Closed-walk bounds for the Γ-matrix Kitaev model on the stacked ruby lattice, K = (1, 1, 1)

Eight-level systems, each with seven anticommuting Hermitian matrices Γ that square to 1, sit on the infinite stacked ruby lattice (identical layers directly above each other). Its 3D cell has six sites (A1 to A6), and A4(0,1,0) is A4 shifted by (0,1,0) cells. Each cell's 18 bonds form three symmetry classes:
class 1, K₁ = 1: A1–A3, A1–A6, A2–A4, A2–A5, A3–A6, A4–A5 (in a layer, making triangles)
class 2, K₂ = 1: A1–A2, A1–A4(0,1,0), A2–A3(−1,0,0), A3–A5(0,1,0), A4–A6(−1,0,0), A5–A6 (in a layer, making hexagons)
class 3, K₃ = 1: A1–A1(0,0,1), A2–A2(0,0,1), A3–A3(0,0,1), A4–A4(0,0,1), A5–A5(0,0,1), A6–A6(0,0,1) (between layers, making chains)
A site uses a different Γ for each of its bonds in H = Σ K ΓᵢΓⱼ. Bound the ground-state energy per site, e, without assuming a flux sector.

Bounds are rounded outwards (lower ones down, upper ones up), and any percentage after “over” down. Gaps come from the printed bounds.

Kitaev's mapping turns H into free Majorana fermions with conserved bond signs uᵢⱼ = −uⱼᵢ = ±1. For the best signs, e = −⟨|ε|⟩/2, averaged over the eigenvalues ε of Mᵢⱼ = iKuᵢⱼ. Row sums show |ε| ≤ 6. The moments μₙ = ⟨εⁿ⟩ count closed walks, and odd loops cancel against their reverses. Let w₁, w₂, w₃ be the mean product of iu around these loops, from −1 (π flux) to 1:
w₁: A1–A2–A2(0,0,1)–A1(0,0,1), six squares a cell
w₂: A1–A3–A3(0,0,1)–A1(0,0,1), six squares a cell
w₃: A1–A2–A5–A6, three squares a cell
With ΣK² = 6 at A1,
  μ₂ = 6
  μ₄ = 66 + 8w₁ + 8w₂ + 4w₃
  μ₆ = 874 + 240w₁ + 240w₂ + 120w₃ + 176v
where −1 ≤ v ≤ 1 averages the 88 further loops a cell that 6 steps can trace.

Cauchy–Schwarz gives e ≥ −√μ₂/2 ≥ −1.2248. An even polynomial that touches t = |ε| from above at 2 and 4 uses more:
  2816 + 1200t² − 48t⁴ + t⁶ − 3456t = (t − 2)²(t − 4)²(44 + 12t + t²) ≥ 0.
Averaging gives 3456⟨|ε|⟩ ≤ 7722 − 144w₁ − 144w₂ − 72w₃ + 176v, which is at most 8258, at w₁ = −1, w₂ = −1, w₃ = −1 and v = 1. So e ≥ −4129/3456 > −1.1948.

For a trial sector, take u = 1 along each bond as listed, but −1 on A1–A3, A1–A6, A2–A4, A5–A6, A1–A1(0,0,1), A5–A5(0,0,1), A6–A6(0,0,1), A1(0,0,1)–A3(0,0,1), A2(0,0,1)–A3(−1,0,1), A2(0,0,1)–A2(0,0,2), A3(0,0,1)–A3(0,0,2) and A4(0,0,1)–A4(0,0,2), repeated by (1,0,0), (0,1,0) and (0,0,2). Then w₁ = −1, w₂ = −1 and w₃ = −1, and this sector has μ₄ = 46 and μ₆ = 402. Hölder's inequality gives e ≤ −√(μ₂³/μ₄)/2 ≤ −1.0834, and polynomials under |ε| of degree 8 and 32 give −1.1540 and −1.1738. An uncertified band sum is −1.1739.

Any even polynomial above |ε| on [0, 6] bounds e from below once every loop is given its worst flux. A linear program picks one of each degree, and Sturm's theorem checks it. The last two columns describe the uncertified optimum, and like the gap they use the loop relations.
degree | loop types | e ≥ | with loop relations | relative gap to −1.1738 | touches at t | w₁, w₂, w₃
2 | 0 | −1.2248 | −1.2248 | 4.3% | 2.4 | –
4 | 3 | −1.2102 | −1.2102 | 3.1% | 2.4, 6.0 | −1, −1, −1
6 | 14 | −1.1932 | −1.1806 | 0.58% | 1.8, 3.1 | −0.99, −0.99, −0.99
8 | 70 | −1.1932 | −1.1795 | 0.49% | 1.7, 3.0, 6.0 | −1, −1, −1
10 | 575 | −1.1932 | −1.1767 | 0.25% | 1.6, 2.9, 3.8 | −0.99, −0.99, −0.99
The 14038 loop relations at degree 10 are among the linear inequalities that follow when two loops' signs fix that of a third.

The best lower bound is the table's entry for degree 10 with loop relations, from a separate polynomial that isn't printed. So −1.1767 ≤ e ≤ −1.1738. At degree 10 with the loop relations, w₁ ≥ −0.88 would force e ≥ −1.1736, so over 94% of those squares have π flux; and w₂ ≥ −0.88 would force e ≥ −1.1737, so over 94% of those squares have π flux; and w₃ ≥ −0.77 would force e ≥ −1.1736, so over 88% of those squares have π flux.